A two-dimensional donor in a magnetic field, with a flux line: moment bounds

In effective atomic units H = ½(p + A)² − 1/r in the continuum plane, with A_φ = 0.1r + (1/3)/r and no spin. Enclose E, the lowest level that goes as e^(imφ) with m = −3 and vanishes at the origin.

Bounds are rounded outwards (lower ones down, upper ones up). Gaps and percentages come from the printed numbers.

The radial potential is (32/9)/r² − 1/r − 4/15 + 0.005r². Without the charge, the lowest radial function is g = r^(8/3) exp(−0.05r²), at 0.1. Write E = 0.1 − b. Then b > 0, and dropping the r² term gives b ≤ 4511/10830.

The true radial function ψ is positive, so μⱼ = ∫rʲgψ dr are moments of a positive measure. Testing the equation against rʲg gives (b + 0.1j)μⱼ₊₁ = μⱼ + ½j(j + 16/3)μⱼ₋₁. From μ₀ = 1,
  μ₁ = 1/b
  μ₂ = (μ₁ + (19/6)μ₀)/(b + 0.1) = (30 + 95b)/[3b(1 + 10b)]
  μ₃ = (μ₂ + (22/3)μ₁)/(b + 0.2) = (260 + 1575b)/[3b(1 + 10b)(1 + 5b)]
  μ₄ = (μ₃ + (25/2)μ₂)/(b + 0.3) = (6350 + 46375b + 59375b²)/[3b(1 + 10b)(1 + 5b)(3 + 10b)]
  μ₅ = (μ₄ + (56/3)μ₃)/(b + 0.4) = (313650 + 2746625b + 5300625b²)/[9b(1 + 10b)(1 + 5b)(3 + 10b)(2 + 5b)]
  μ₆ = (μ₅ + (155/6)μ₄)/(b + 0.5) = (2595800 + 24790750b + 64948125b² + 46015625b³)/[9b(1 + 10b)(1 + 5b)(3 + 10b)(2 + 5b)(1 + 2b)]

So every Hankel determinant of the moments is positive. Each is cleared of positive factors here, and solved within the interval left so far.
  μ₀μ₂ − μ₁²: −3 + 95b² > 0, so b ≥ 0.17770.
  μ₁μ₃ − μ₂²: −24 + 465b + 1945b² − 9025b³ > 0, so b ≤ 0.34310.
  3×3, from μ₀ to μ₄: 90 + 5463b − 10830b² − 552810b³ − 792800b⁴ + 10650250b⁵ + 25270000b⁶ > 0, so b ≥ 0.19797.
  3×3, from μ₁ to μ₅: −37944 − 1653030b + 10859385b² + 347448450b³ + 1308744500b⁴ − 5131528750b⁵ − 36747868750b⁶ − 52525500000b⁷ > 0, so b ≤ 0.20500.

To illustrate, take b a little off the final result. At b = 0.199, μ₁ to μ₆ are 5.02513, 27.3973, 161.023, 1009.00, 6702.44 and 46878.7, and the matrix from μ₀ has pivots 1.00, 2.15, 4.29 and −800. At b = 0.202, μ₁ to μ₇ are 4.950495, 26.87802, 157.1683, 982.3576, 6505.258, 45417.14 and 332413.9, and the matrix from μ₁ has pivots 4.95, 11.2, 33.9 and −2400. So both are excluded.

Exact root isolation continues this, with abs(b) taken at the last upper bound:
last moment | degree in b | b ≥ | b ≤ | gap/abs(b) | seconds
μ₂ | 2 | 0.17 | 0.42 | 1.2 | <0.001
μ₃ | 3 | 0.17 | 0.35 | 0.90 | 0.001
μ₄ | 6 | 0.19 | 0.35 | 0.80 | 0.003
μ₅ | 7 | 0.1979 | 0.2050 | 0.035 | 0.004
μ₆ | 12 | 0.2002 | 0.2050 | 0.024 | 0.006
μ₇ | 14 | 0.20026 | 0.20075 | 0.0024 | 0.007
μ₈ | 20 | 0.20048 | 0.20075 | 0.0013 | 0.01
μ₉ | 22 | 0.200480 | 0.200516 | 1.8e-4 | 0.02
μ₁₀ | 30 | 0.200498 | 0.200516 | 9.0e-5 | 0.03
μ₁₁ | 33 | 0.2004981 | 0.2005008 | 1.3e-5 | 0.04
μ₁₂ | 42 | 0.2004995 | 0.2005008 | 6.5e-6 | 0.1
μ₁₃ | 45 | 0.20049955 | 0.20049976 | 1.0e-6 | 0.1
μ₁₄ | 56 | 0.200499664 | 0.200499752 | 4.4e-7 | 0.2
So −0.100499752 ≤ E ≤ −0.100499664. First-order theory gives b ≈ √0.1·Γ(19/6)/Γ(11/3) ≈ 0.1848, which understates the binding by 7.8%.